Temple's bound for He₂H₃⁶⁺ as a piece of the face-centred cubic lattice

Nuclei 1–5, of charges 1, 2, 1, 2, 1, are fixed at (0,1,1), (1,0,1), (2,0,0), (3,0,1) and (4,1,1), in units of 1.2/√2. An electron in ℝ³, at distances r₁, …, r₅ from them, has H = −½Δ − 1/r₁ − 2/r₂ − 1/r₃ − 2/r₄ − 1/r₅ in atomic units. We enclose its ground energy E from a trial function's mean ⟨H⟩ and variance σ².

Bounds are rounded outwards (lower ones down, upper ones up), and gaps come from the printed numbers. Each basis's ⟨H⟩ and Eckart's numerator are rounded up, and ρ and Eckart's denominator down.

The point group Cs makes the sites within {1,5} and {2,4} equivalent. The distances, which the sums use unrounded, are
site | to 1 | to 2 | to 3 | to 4 | to 5 | others' charge/distance, summed | ⟨H⟩ in its 1s orbital
1 | 0 | 1.2 | 2.08 | 2.68 | 3.39 | 3.19 | −3.32
2 | 1.2 | 0 | 1.2 | 1.70 | 2.68 | 3.22 | −5.17
3 | 2.08 | 1.2 | 0 | 1.2 | 2.08 | 4.30 | −4.08

The ground state has no node, so the group leaves it unchanged, and all trial functions below are invariant too. If ρ is at most the next level of that symmetry, then ⟨(H−E)(H−ρ)⟩ ≥ 0, so E ≥ ⟨H⟩ − σ²/(ρ − ⟨H⟩) once ⟨H⟩ < ρ. Birman–Schwinger with N Sturmian shells on each of the 5 sites and a bounded tail certifies these floors under the first three such levels:
N | lowest | second | third | time
2 | −6.97 | −4.83 | −4.70 | 40 ms
4 | −5.76 | −3.67 | −3.40 | 50 ms
6 | −5.62 | −3.54 | −3.30 | 0.2 s
8 | −5.58 | −3.52 | −3.28 | 0.5 s
11 | −5.564 | −3.504 | −3.269 | 3.9 s
So take ρ = −3.51.

As a first trial function u, add up
e^(−2rᵢ²) for i = 1,5;
e^(−0.4rᵢ²) + 10e^(−2rᵢ²) + 6e^(−12rᵢ²) for i = 2,4;
5e^(−2r₃²) + e^(−12r₃²).
With T = −½Δ and V = T − H, normalized u has ⟨T⟩ = 2.01, ⟨V⟩ = 7.45, ‖Tu‖² = 14.01, 2⟨Tu,Vu⟩ = 49.51 and ⟨V²⟩ = 69.32. So ⟨H⟩ is in [−5.45, −5.44] and σ² = ‖Hu‖² − ⟨H⟩² ≈ 14.01 − 49.51 + 69.32 − 29.63, from unrounded integrals, is at most 4.20, which gives E ≥ −5.45 − 4.20/1.93 ≥ −7.63.

Now give each site Gaussians with exponents 0.1×2.5ʲ, j = 0–31 for s, 1–10 for p, 1–6 for d and 2–4 for f, and keep their combinations of that symmetry; the interval integrals take 14 s. Temple uses the Ritz vector, and Lehmann's bound is Temple's maximized over the basis, which grows in j or in angular momentum, whichever gives the smaller σ². The split is the percentage of σ² within 0.06 of a site, from 0.06 to 0.6, and beyond 0.6 (uncertified).
basis | size | ⟨H⟩ | σ² ≤ | split | Temple | Lehmann | its gap/(−E)
s, j≤3 | 12 | −5.339 | 4.36 | 38/52/10 | −7.73 | −6.89 | 28%
s, j≤6 | 21 | −5.492 | 2.98 | 81/14/5 | −7.00 | −6.40 | 16%
s, j≤10 | 33 | −5.497 | 0.796 | 68/13/19 | −5.90 | −5.85 | 6.4%
s, j≤15 | 48 | −5.497 | 0.312 | 19/33/48 | −5.66 | −5.63 | 2.4%
sp, j≤15 | 128 | −5.5502 | 0.0765 | 70/10/20 | −5.588 | −5.583 | 0.59%
sp, j≤20 | 143 | −5.5502 | 0.0287 | 20/28/52 | −5.565 | −5.563 | 0.23%
spd, j≤20 | 221 | −5.55233 | 0.00680 | 81/7/12 | −5.5557 | −5.5555 | 0.057%
spd, j≤25 | 236 | −5.552334 | 0.00187 | 31/24/45 | −5.55325 | −5.55316 | 0.015%
spdf, j≤25 | 290 | −5.552392 | 0.000686 | 82/6/12 | −5.55273 | −5.55272 | 0.0059%
spdf, j≤31 | 308 | −5.5523921 | 0.000168 | 24/24/52 | −5.552475 | −5.552464 | 0.0013%
In the last row Temple's bound is 0.000168/2.04 ≈ 8.2×10⁻⁵ under ⟨H⟩, and beats the Sturmian floor −5.564.

Raising the top exponent from 8.9×10⁸ to 2.2×10¹¹ divides σ² by 4.1 and lifts Temple's bound by 0.00026, while the unrounded ⟨H⟩ moves by less than 10⁻⁹. A missing cusp costs variance in proportion to (charge × ψ)² at the site. The best ψ has |ψ| = 0.12 at {1,5}, |ψ| = 1.1 at {2,4} and |ψ| = 0.44 at {3}, which, counting every site, predicts shares of <1%, 98% and 2%; within 0.06 of the sites, the row spdf, j≤25 has <1%, 97% and 3%. In the row s, j≤6, Lehmann's vector cuts Temple's error, measured from −5.5523921, 1.7-fold although only 80% of it is the wanted state; 9% is the last row's second Ritz state, at −3.50.

Leaving out some of the 308 functions moves the two unrounded bounds as follows:
left out | ⟨H⟩ rises by | Lehmann falls by
j>10 | 2.0×10⁻⁵ | 0.15
exponents up to 0.25 | 1.4×10⁻⁵ | 3.6×10⁻⁵
p | 0.0033 | 0.013
d | 0.0013 | 0.0052
f | 5.7×10⁻⁵ | 0.00045
those on {1,5} | 0.0011 | 0.0021
those on {2,4} | 0.21 | 0.36
those on {3} | 0.0059 | 0.0056

With ρ = −4.83 from N = 2, Temple's last gap would be 0.00023 in place of 8.2×10⁻⁵. Ignoring symmetry, ρ couldn't exceed the first excited level, about −4.841 (uncertified), which would widen the gap at least 2.8-fold. Lehmann's method with two levels under ρ = −3.27 gives E ≥ −5.552457. Its floor for the second level of this symmetry, with the second Ritz value, puts that level in [−3.49890, −3.49840], which is [2.05349, 2.05406] above E. By Eckart's inequality, at most (⟨H⟩ − E)/(ρ − E) ≤ 6.5×10⁻⁵/2.04 ≤ 3.2×10⁻⁵ of the last Ritz vector's squared norm lies outside the true state. Altogether −5.552457 ≤ E ≤ −5.5523921.